# Bounds from the two-particle reduced Hamiltonian: 9 electrons in 6 orbitals of the radical N=NC[O]

The radical CH₃N₂O (SMILES N=NC[O], with its heavy atoms numbered from the left). Bond lengths in Å: C–O 1.27. We keep 9 electrons in 6 localized ROHF/cc-pVDZ orbitals of the doublet, and freeze the other 22. Filled in the mean field: 1 = σ(C–O), 2 = sp(O), 3 = sp(N2), 4 = p(O). Half filled: 5 = p′(O). Empty: 6 = σ*(C–O). Only the repulsion integrals that round to at least 20 millihartree in size are kept, and the mean field of the others is included in h.

H = Σ h_pq E_pq + ½ Σ (pq|rs) (E_pq E_rs − δ_qr E_ps), where E_pq = a†_p↑ a_q↑ + a†_p↓ a_q↓. It is defined by these rounded integrals, in units of 10 millihartree, with h_pq = h_qp and (pq|rs) = (qp|rs) = (rs|pq). Any others are zero.
h11 = −563, h22 = −532, h33 = −282, h44 = −502, h55 = −493, h66 = −383, h12 = −34, h13 = 4, h14 = −1, h16 = 78, h23 = −1, h26 = 3, h34 = 2, h36 = 14
(11|11) = 91, (11|22) = 57, (11|33) = 24, (11|44) = 68, (11|55) = 66, (11|66) = 74, (22|22) = 89, (22|33) = 18, (22|44) = 72, (22|55) = 72, (22|66) = 52, (33|33) = 77, (33|44) = 21, (33|55) = 21, (33|66) = 27, (44|44) = 76, (44|55) = 68, (44|66) = 58, (55|55) = 74, (55|66) = 57, (66|66) = 68
(12|12) = 2, (14|14) = 7, (15|15) = 6, (16|16) = 17, (24|24) = 11, (25|25) = 11, (26|26) = 4, (45|45) = 4, (46|46) = 3, (56|56) = 3
(11|16) = −10, (11|26) = −6, (11|36) = −3, (22|16) = −15, (22|26) = 6, (22|36) = −2, (33|16) = 3, (33|26) = −2, (33|36) = 5, (44|12) = 4, (44|16) = −16, (44|36) = −3, (55|12) = 4, (55|16) = −16, (55|36) = −2, (66|16) = −4, (66|26) = −5, (66|36) = −3
(12|16) = −3, (14|24) = 5, (14|46) = −3, (15|25) = 5, (15|56) = −4, (16|26) = −2, (24|46) = −2, (25|56) = −3

Proved bounds are rounded outwards, and the gaps between them come from the printed numbers. Means, estimates and other approximate numbers below are rounded one at a time, so a list of them can miss its exact total in the last digit, and one that shows as zero may just be small. The bounds and gains that are used to compare choices come from unrounded coefficients, so a proof with rounded ones can differ from them. Choices that are combined are tuned again together, so their gains do not simply add.

The aim is to bound the lowest energy E of 9 electrons from below, with a proof that diagonalizes only a two-particle matrix.

## A trial state

H is small enough to diagonalize numerically, so we use the ground state and its energy to choose a short trial state, allowing up to nine configurations and 36 determinants in all. For an upper bound, mix these configurations, where |2222↑0⟩ means a†_1↑ a†_1↓ a†_2↑ a†_2↓ a†_3↑ a†_3↓ a†_4↑ a†_4↓ a†_5↑ acting on the vacuum, and so on:
φ1 = |2222↑0⟩
φ2 = |0222↑2⟩
φ3 = |↑222↑↓⟩ − 2|↑222↓↑⟩ + |↓222↑↑⟩
φ4 = |↑↓22↑2⟩ − |↓↑22↑2⟩
The determinant |2222↑0⟩ has the energy −2·563 − 2·532 − 2·282 − 2·502 − 493 + 91 + 89 + 77 + 76 + 4·57 + 4·24 + 4·68 + 2·66 + 4·18 + 4·72 + 2·72 + 4·21 + 2·21 + 2·68 − 2·2 − 2·7 − 6 − 2·11 − 11 − 4 = −2485. By the Slater–Condon rules, the lower triangle of ⟨φi|H + 2485|φj⟩ is
φ1: 0
φ2: 17, 278
φ3: 12, −12, 753
φ4: 4, −55, 9, 505
Take ψ = 50 φ1 − 3 φ2 − φ3 − φ4. Then ⟨ψ|H + 2485|ψ⟩ = −3324 and ⟨ψ|ψ⟩ = 2517, so E ≤ −2485 − 3324/2517 ≤ −2486.32.

## Putting every pair in the lowest pair state

Each of N particles belongs to N − 1 pairs, so H is the sum over all pairs of M/(N − 1), where M = h(1) + h(2) + (N − 1) v(1, 2) is Coleman's reduced Hamiltonian for two particles, and v is the repulsion. If M's lowest eigenvalue is m, then M − m is a sum of projectors on pair states, each of which contributes the square of an operator that removes a pair. There are N(N − 1)/2 pairs, so E ≥ N m/2.

Write s12 for the singlet pair state of orbitals 1 and 2, t12 for their triplets, and so on. The diagonal of M is 2 h_pp + (N − 1)(pp|pp) for s_pp, and h_pp + h_qq + (N − 1)((pp|qq) ± (pq|pq)) for s_pq and t_pq. All eigenvalues below include the off-diagonal elements too, and were bounded in exact arithmetic.

With N = 9 electrons, the diagonal is
s11 −398, s12 −623, s13 −653, s14 −465, s15 −480, s16 −218, s22 −352, s23 −670, s24 −370, s25 −361, s26 −467, s33 52, s34 −616, s35 −607, s36 −449, s44 −396, s45 −419, s46 −397, s55 −394, s56 −396, s66 −222
t12 −655, t13 −653, t14 −577, t15 −576, t16 −490, t23 −670, t24 −546, t25 −537, t26 −531, t34 −616, t35 −607, t36 −449, t45 −483, t46 −445, t56 −444
Its lowest singlet and triplet eigenvalues are at least −713.27 and −713.01, so E ≥ −4.5·713.27 = −3209.715.

The same can be done with the 3 holes. The completely filled state has the energy −2151. Holes repel each other as electrons do, and their one-particle matrix is minus the Fock matrix of that state, h′_pq = −h_pq − Σ_r (2 (pq|rr) − (pr|rq)):
h′11 = −74, h′22 = −71, h′33 = −17, h′44 = −123, h′55 = −125, h′66 = −194, h′12 = 26, h′13 = −4, h′14 = 1, h′16 = 17, h′23 = 1, h′26 = 4, h′34 = −2, h′36 = 4

With N = 3 holes, the diagonal is
s11 34, s12 −27, s13 −43, s14 −47, s15 −55, s16 −86, s22 36, s23 −52, s24 −28, s25 −30, s26 −153, s33 120, s34 −98, s35 −100, s36 −157, s44 −94, s45 −104, s46 −195, s55 −102, s56 −199, s66 −252
t12 −35, t13 −43, t14 −75, t15 −79, t16 −154, t23 −52, t24 −72, t25 −74, t26 −169, t34 −98, t35 −100, t36 −157, t45 −120, t46 −207, t56 −211
Its lowest singlet and triplet eigenvalues are at least −258.96 and −212.32, so E ≥ −2151 − 1.5·258.96 = −2539.44.

Holes do better, so go on with holes. The bound is still about 53.1 below the upper bound.

## Limits on how the pairs can be distributed

From now on let s12 and t12 also stand for the mean numbers of hole pairs in those states, and n1 for the mean number of holes in orbital 1. Counting pairs gives 2 n1 = 2 s11 + Σ_q (s1q + t1q), over q ≠ 1. The bound lets all 3 pairs sit in one state, which fermions can't do. None of these quantities can be negative:
- 1.5 − Σ s, summed over all singlet states, which is half the excess of the total spin squared over its least value.
- 1 − n_p + s_pp, 2 − n_p − n_q + 2 s_pq and 6 − 3 n_p − 3 n_q + 2 t_pq, from squaring the operators that add a pair of holes (the D condition).
- n_p − 2 s_pp, n_p + s_pq − t_pq and 3 n_p − 3 s_pq − t_pq, from squaring the operators that flip a spin in p, or move a particle from p to q without or with a spin matrix (the G condition).
Subtracting any positive multiples of them from H only lowers it, and changes only the diagonal of M and a constant. Subtracting x s_pq or x t_pq lowers that element by 2x, and subtracting x n_p lowers each element by x for each of its particles in p.

Optimizing all 103 quantities together shows that they could raise the bound to about −2490.69 (computed, not proved), and we look for a short proof that comes close to that. We add a few quantities at a time, and stop when the rest would close little of the gap to the upper bound.

## Round 1

The bound so far would be reached by about these numbers of pairs, after sharing out any under 0.1 among the rest:
s66 = 3
They imply n ≈ (0.00, 0.00, 0.00, 0.00, 0.00, 3.00), against (0.01, 0.00, 0.00, 0.00, 1.00, 1.99) in ψ. That puts more than two holes in orbital 6. By itself a quantity can help only if it is negative for these numbers, and it can be used most heavily if it is nearly zero in ψ. Each table has a selection of the quantities not yet subtracted. Of those that are clearly negative, it has up to seven that are most negative compared with their effect on M, and any with Σ s. Of those that are clearly positive, it has the one that is smallest in ψ. The last column is what each quantity would add alone, with the best multiples (computed, not proved).

| quantity | for these numbers | in ψ | gain |
| --- | --- | --- | --- |
| 1.5 − Σ s | −1.50 | 0.00 | 35.0 |
| 1 − n5 + s55 | 1.00 | 0.00 | 0.0 |
| n6 − 2 s66 | −3.00 | 0.00 | 45.7 |
| 2 − n1 − n6 + 2 s16 | −1.00 | 0.00 | 25.0 |
| 6 − 3 n1 − 3 n6 + 2 t16 | −3.00 | 0.01 | 45.3 |
| 2 − n2 − n6 + 2 s26 | −1.00 | 0.01 | 14.0 |
| 6 − 3 n2 − 3 n6 + 2 t26 | −3.00 | 0.03 | 44.7 |
| 2 − n3 − n6 + 2 s36 | −1.00 | 0.01 | 19.9 |

Optimizing these together, and leaving out those that add little, leads us to subtract
16.4(n6 − 2 s66)

This leaves the constant 0 to pay, and the diagonal of M becomes
s11 34, s12 −27, s13 −43, s14 −47, s15 −55, s16 −102.4, s22 36, s23 −52, s24 −28, s25 −30, s26 −169.4, s33 120, s34 −98, s35 −100, s36 −173.4, s44 −94, s45 −104, s46 −211.4, s55 −102, s56 −215.4, s66 −219.2
t12 −35, t13 −43, t14 −75, t15 −79, t16 −170.4, t23 −52, t24 −72, t25 −74, t26 −185.4, t34 −98, t35 −100, t36 −173.4, t45 −120, t46 −223.4, t56 −227.4
Its lowest singlet and triplet eigenvalues are at least −228.41 and −228.55, so E ≥ −2151 − 1.5·228.55 = −2493.825.

## Round 2

The bound so far would be reached by about these numbers of pairs, after sharing out any under 0.1 among the rest:
s66 = 1.02, t56 = 1.98
They imply n ≈ (0.00, 0.00, 0.00, 0.00, 0.99, 2.01).

| quantity | for these numbers | in ψ | gain |
| --- | --- | --- | --- |
| 1.5 − Σ s | 0.48 | 0.00 | 0.0 |
| 2 − n5 − n6 + 2 s56 | −1.00 | 0.01 | 2.3 |
| n5 + s56 − t56 | −0.99 | 0.01 | 2.4 |

Optimizing these together with the ones subtracted earlier, and leaving out those that add little, leads us to subtract, in all,
2.8(1.5 − Σ s) + 15.7(n6 − 2 s66) + 3.9(n5 + s56 − t56)

This leaves the constant 4.2 to pay, and the diagonal of M becomes
s11 39.6, s12 −21.4, s13 −37.4, s14 −41.4, s15 −53.3, s16 −96.1, s22 41.6, s23 −46.4, s24 −22.4, s25 −28.3, s26 −163.1, s33 125.6, s34 −92.4, s35 −98.3, s36 −167.1, s44 −88.4, s45 −102.3, s46 −205.1, s55 −104.2, s56 −220.8, s66 −215
t12 −35, t13 −43, t14 −75, t15 −82.9, t16 −169.7, t23 −52, t24 −72, t25 −77.9, t26 −184.7, t34 −98, t35 −103.9, t36 −172.7, t45 −123.9, t46 −222.7, t56 −222.8
Its lowest singlet and triplet eigenvalues are at least −224.07 and −224.03, so E ≥ −2151 − 1.5·224.07 − 4.2 = −2491.305.

## Where the slack is

As we saw, all the quantities together give about −2490.69. They only change the diagonal of M. The full D, Q and G conditions, whose squares also mix different orbitals, would give about −2486.70 with the same limit on the spin (both computed, not proved).

The lower bound is at most 4.99 below the upper bound. Evaluating each nonnegative part in ψ shows where that slack lies.

| part | slack |
| --- | --- |
| 2.8(1.5 − Σ s) | 0.00 |
| 15.7(n6 − 2 s66) | 0.04 |
| 3.9(n5 + s56 − t56) | 0.03 |
| the pairs above the lowest eigenvalue of M | 4.92 |

## Result

So, rounding outwards, −2491.31 ≤ E ≤ −2486.32 is proved for this Hamiltonian. The window is 4.99 wide (about 50 millihartree). Diagonalizing in floating point gives E ≈ −2486.54, which isn't part of the proof.

# The same method for the valence electrons of the As atom

The As atom. We keep 5 electrons in 5 localized ROHF/def2-SVP orbitals of the doublet, and freeze the other 28. Filled in the mean field: 1 = s(As), 2 = px(As). Half filled: 3 = py(As). Empty: 4 = pz(As), 5 = outer px(As). Outer orbitals lie beyond the valence shells.

H = Σ h_pq E_pq + ½ Σ (pq|rs) (E_pq E_rs − δ_qr E_ps), where E_pq = a†_p↑ a_q↑ + a†_p↓ a_q↓. It is defined by these rounded integrals, in units of 5 millihartree, with h_pq = h_qp and (pq|rs) = (qp|rs) = (rs|pq). Any others are zero.
h11 = −443, h22 = −343, h33 = −345, h44 = −344, h55 = −207, h25 = 60
(11|11) = 90, (11|22) = 79, (11|33) = 80, (11|44) = 79, (11|55) = 74, (22|22) = 77, (22|33) = 69, (22|44) = 69, (22|55) = 71, (33|33) = 78, (33|44) = 69, (33|55) = 64, (44|44) = 78, (44|55) = 64, (55|55) = 68
(12|12) = 17, (13|13) = 17, (14|14) = 17, (15|15) = 7, (23|23) = 4, (24|24) = 4, (25|25) = 12, (34|34) = 4, (35|35) = 2, (45|45) = 2
(11|25) = −20, (22|25) = −15, (33|25) = −14, (44|25) = −14, (55|25) = −14
(12|15) = −8, (23|35) = −1, (24|45) = −1

The aim is to bound the lowest energy E of 5 electrons from below, with a proof that diagonalizes only a two-particle matrix.

## A trial state

H is small enough to diagonalize numerically, so we use the ground state and its energy to choose a short trial state, allowing up to nine configurations and 36 determinants in all. For an upper bound, mix these configurations, where |2↑↑↑0⟩ means a†_1↑ a†_1↓ a†_2↑ a†_3↑ a†_4↑ acting on the vacuum, and so on:
φ1 = |2↑↑↑0⟩
φ2 = |02↑↑↑⟩
The determinant |2↑↑↑0⟩ has the energy −2·443 − 343 − 345 − 344 + 90 + 2·79 + 2·80 + 2·79 + 69 + 69 + 69 − 17 − 17 − 17 − 4 − 4 − 4 = −1208. By the Slater–Condon rules, the lower triangle of ⟨φi|H + 1208|φj⟩ is
φ1: 0
φ2: 8, 290
Take ψ = 50 φ1 − φ2. Then ⟨ψ|H + 1208|ψ⟩ = −510 and ⟨ψ|ψ⟩ = 2501, so E ≤ −1208 − 510/2501 ≤ −1208.20.

## Putting every pair in the lowest pair state

All eigenvalues below include the off-diagonal elements too, and were bounded in exact arithmetic.

With N = 5 electrons, the diagonal is
s11 −526, s12 −402, s13 −400, s14 −403, s15 −326, s22 −378, s23 −396, s24 −395, s25 −218, s33 −378, s34 −397, s35 −288, s44 −376, s45 −287, s55 −142
t12 −538, t13 −536, t14 −539, t15 −382, t23 −428, t24 −427, t25 −314, t34 −429, t35 −304, t45 −303
Its lowest singlet and triplet eigenvalues are at least −588.18 and −539, so E ≥ −2.5·588.18 = −1470.45.

The same can be done with the 5 holes. The completely filled state has the energy −273. Holes repel each other as electrons do, and their one-particle matrix is minus the Fock matrix of that state, h′_pq = −h_pq − Σ_r (2 (pq|rr) − (pr|rq)):
h′11 = −213, h′22 = −273, h′33 = −270, h′44 = −269, h′55 = −384, h′25 = 55

With N = 5 holes, the diagonal is
s11 −66, s12 −102, s13 −95, s14 −98, s15 −273, s22 −238, s23 −251, s24 −250, s25 −325, s33 −228, s34 −247, s35 −390, s44 −226, s45 −389, s55 −496
t12 −238, t13 −231, t14 −234, t15 −329, t23 −283, t24 −282, t25 −421, t34 −279, t35 −406, t45 −405
Its lowest singlet and triplet eigenvalues are at least −505.28 and −421, so E ≥ −273 − 2.5·505.28 = −1536.2.

Electrons do better, so go on with electrons. The bound is still about 262.3 below the upper bound.

## Limits on how the pairs can be distributed

From now on let s12 and t12 also stand for the mean numbers of electron pairs in those states, and n1 for the mean number of electrons in orbital 1. Counting pairs gives 4 n1 = 2 s11 + Σ_q (s1q + t1q), over q ≠ 1. The bound lets all 10 pairs sit in one state, which fermions can't do. None of these quantities can be negative:
- 4 − Σ s, summed over all singlet states, which is half the excess of the total spin squared over its least value.
- 1 − n_p + s_pp, 2 − n_p − n_q + 2 s_pq and 6 − 3 n_p − 3 n_q + 2 t_pq, from squaring the operators that add a pair of electrons (the Q condition).
- n_p − 2 s_pp, n_p + s_pq − t_pq and 3 n_p − 3 s_pq − t_pq, from squaring the operators that flip a spin in p, or move a particle from p to q without or with a spin matrix (the G condition).
Subtracting x s_pq or x t_pq lowers that element by 4x, and subtracting x n_p lowers each element by x for each of its particles in p.

Optimizing all 71 quantities together shows that they could raise the bound to about −1252.76 (computed, not proved), and we look for a short proof that comes close to that.

## Round 1

The bound so far would be reached by about these numbers of pairs, after sharing out any under 0.1 among the rest:
s11 = 8.05, s22 = 0.61, s25 = 0.11, s33 = 0.62, s44 = 0.61
They imply n ≈ (4.03, 0.33, 0.31, 0.31, 0.03), against (2.00, 1.00, 1.00, 1.00, 0.00) in ψ. That puts more than two electrons in orbital 1. The last column is what each quantity would add alone, with the best multiples (computed, not proved).

| quantity | for these numbers | in ψ | gain |
| --- | --- | --- | --- |
| 4 − Σ s | −6.00 | 1.50 | 73.8 |
| n1 − 2 s11 | −12.08 | 0.00 | 101.2 |
| 1 − n2 + s22 | 1.28 | 0.00 | 0.0 |
| 2 − n1 − n2 + 2 s12 | −2.36 | 0.00 | 51.1 |
| 6 − 3 n1 − 3 n2 + 2 t12 | −7.07 | 0.00 | 47.1 |
| 6 − 3 n1 − 3 n3 + 2 t13 | −7.01 | 0.00 | 49.2 |
| 6 − 3 n1 − 3 n4 + 2 t14 | −6.99 | 0.00 | 46.4 |
| 6 − 3 n1 − 3 n5 + 2 t15 | −6.16 | 0.00 | 130.3 |

Optimizing these together, and leaving out those that add little, leads us to subtract
3.7(n1 − 2 s11) + 18.2(2 − n1 − n2 + 2 s12) + 29.9(6 − 3 n1 − 3 n5 + 2 t15)

This leaves the constant 215.8 to pay, and the diagonal of M becomes
s11 −288, s12 −425.2, s13 −295.8, s14 −298.8, s15 −132.1, s22 −341.6, s23 −377.8, s24 −376.8, s25 −110.1, s33 −378, s34 −397, s35 −198.3, s44 −376, s45 −197.3, s55 37.4
t12 −415.6, t13 −431.8, t14 −434.8, t15 −427.3, t23 −409.8, t24 −408.8, t25 −206.1, t34 −429, t35 −214.3, t45 −213.3
Its lowest singlet and triplet eigenvalues are at least −434.73 and −434.8, so E ≥ −2.5·434.8 − 215.8 = −1302.8.

## Round 2

The bound so far would be reached by about these numbers of pairs, after sharing out any under 0.1 among the rest:
s11 = 1.17, s12 = 0.31, s22 = 0.24, s33 = 0.82, s44 = 0.75, t12 = 0.32, t14 = 5.56, t15 = 0.83
They imply n ≈ (2.34, 0.28, 0.41, 1.77, 0.21).

| quantity | for these numbers | in ψ | gain |
| --- | --- | --- | --- |
| 1 − n2 + s22 | 0.96 | 0.00 | 0.0 |
| n3 − 2 s33 | −1.23 | 1.00 | 2.8 |
| 6 − 3 n1 − 3 n2 + 2 t12 | −1.21 | 0.00 | 1.6 |
| 2 − n1 − n3 + 2 s13 | −0.75 | 0.00 | 10.5 |
| 6 − 3 n1 − 3 n3 + 2 t13 | −2.25 | 0.00 | 1.3 |
| 2 − n1 − n4 + 2 s14 | −2.11 | 0.00 | 13.7 |
| n1 + s14 − t14 | −3.22 | 1.00 | 2.3 |
| n4 + s14 − t14 | −3.80 | 0.00 | 3.7 |

Optimizing these together with the ones subtracted earlier, and leaving out those that add little, leads us to subtract, in all,
2(n1 − 2 s11) + 8.5(n3 − 2 s33) + 16.5(2 − n1 − n2 + 2 s12) + 17(2 − n1 − n3 + 2 s13) + 17.7(2 − n1 − n4 + 2 s14) + 24.3(6 − 3 n1 − 3 n5 + 2 t15)

This leaves the constant 248.2 to pay, and the diagonal of M becomes
s11 −265.8, s12 −395.4, s13 −405.4, s14 −404.8, s15 −131, s22 −345, s23 −371, s24 −360.8, s25 −128.6, s33 −293, s34 −370.8, s35 −206.6, s44 −340.6, s45 −196.4, s55 3.8
t12 −399.4, t13 −405.4, t14 −399.2, t15 −381.4, t23 −403, t24 −392.8, t25 −224.6, t34 −402.8, t35 −222.6, t45 −212.4
Its lowest singlet and triplet eigenvalues are at least −405.44 and −405.4, so E ≥ −2.5·405.44 − 248.2 = −1261.8.

## Round 3

The bound so far would be reached by about these numbers of pairs, after sharing out any under 0.1 among the rest:
s11 = 1.19, s12 = 1.01, s13 = 0.35, s14 = 0.39, s22 = 0.91, s33 = 0.16, s44 = 0.64, t12 = 3.78, t13 = 0.65, t15 = 0.92
They imply n ≈ (2.37, 1.65, 0.33, 0.42, 0.23).

| quantity | for these numbers | in ψ | gain |
| --- | --- | --- | --- |
| 4 − Σ s | −0.65 | 1.50 | 1.2 |
| 1 − n2 + s22 | 0.26 | 0.00 | 0.0 |
| n4 − 2 s44 | −0.86 | 1.00 | 2.5 |
| n2 + s12 − t12 | −1.12 | 0.00 | 2.5 |
| 3 n2 − 3 s12 − t12 | −1.85 | 0.00 | 4.0 |
| 6 − 3 n1 − 3 n3 + 2 t13 | −0.80 | 0.00 | 0.7 |
| 6 − 3 n1 − 3 n4 + 2 t14 | −2.36 | 0.00 | 2.6 |
| n5 + s15 − t15 | −0.69 | 0.00 | 4.2 |

Optimizing these together with the ones subtracted earlier, and leaving out those that add little, leads us to subtract, in all,
3.5(4 − Σ s) + (n3 − 2 s33) + 17.5(2 − n1 − n2 + 2 s12) + 19.9(2 − n1 − n3 + 2 s13) + 1.2(6 − 3 n1 − 3 n3 + 2 t13) + 19.4(2 − n1 − n4 + 2 s14) + 0.7(6 − 3 n1 − 3 n4 + 2 t14) + 24.1(6 − 3 n1 − 3 n5 + 2 t15) + 13.1(n5 + s15 − t15)

This leaves the constant 283.6 to pay, and the diagonal of M becomes
s11 −242.4, s12 −375.7, s13 −387.9, s14 −387.9, s15 −170.4, s22 −329, s23 −342, s24 −342, s25 −127.3, s33 −311, s34 −339, s35 −192.3, s44 −319, s45 −192.3, s55 −9.6
t12 −385.7, t13 −388.3, t14 −388.3, t15 −328.4, t23 −388, t24 −388, t25 −237.3, t34 −385, t35 −222.3, t45 −222.3
Its lowest singlet and triplet eigenvalues are at least −388.4 and −388.39, so E ≥ −2.5·388.4 − 283.6 = −1254.6.

## Where the slack is

As we saw, all the quantities together give about −1252.76. They only change the diagonal of M. The full D, Q and G conditions, whose squares also mix different orbitals, would give about −1208.42 with the same limit on the spin (both computed, not proved).

The lower bound is at most 46.40 below the upper bound.

| part | slack |
| --- | --- |
| 3.5(4 − Σ s) | 5.25 |
| (n3 − 2 s33) | 1.00 |
| 17.5(2 − n1 − n2 + 2 s12) | 0.00 |
| 19.9(2 − n1 − n3 + 2 s13) | 0.01 |
| 1.2(6 − 3 n1 − 3 n3 + 2 t13) | 0.00 |
| 19.4(2 − n1 − n4 + 2 s14) | 0.01 |
| 0.7(6 − 3 n1 − 3 n4 + 2 t14) | 0.00 |
| 24.1(6 − 3 n1 − 3 n5 + 2 t15) | 0.03 |
| 13.1(n5 + s15 − t15) | 0.01 |
| the pairs above the lowest eigenvalue of M | 40.09 |

## Result

So −1254.60 ≤ E ≤ −1208.20 is proved for this Hamiltonian. The window is 46.40 wide (about 232 millihartree). Diagonalizing in floating point gives E ≈ −1208.36, which isn't part of the proof.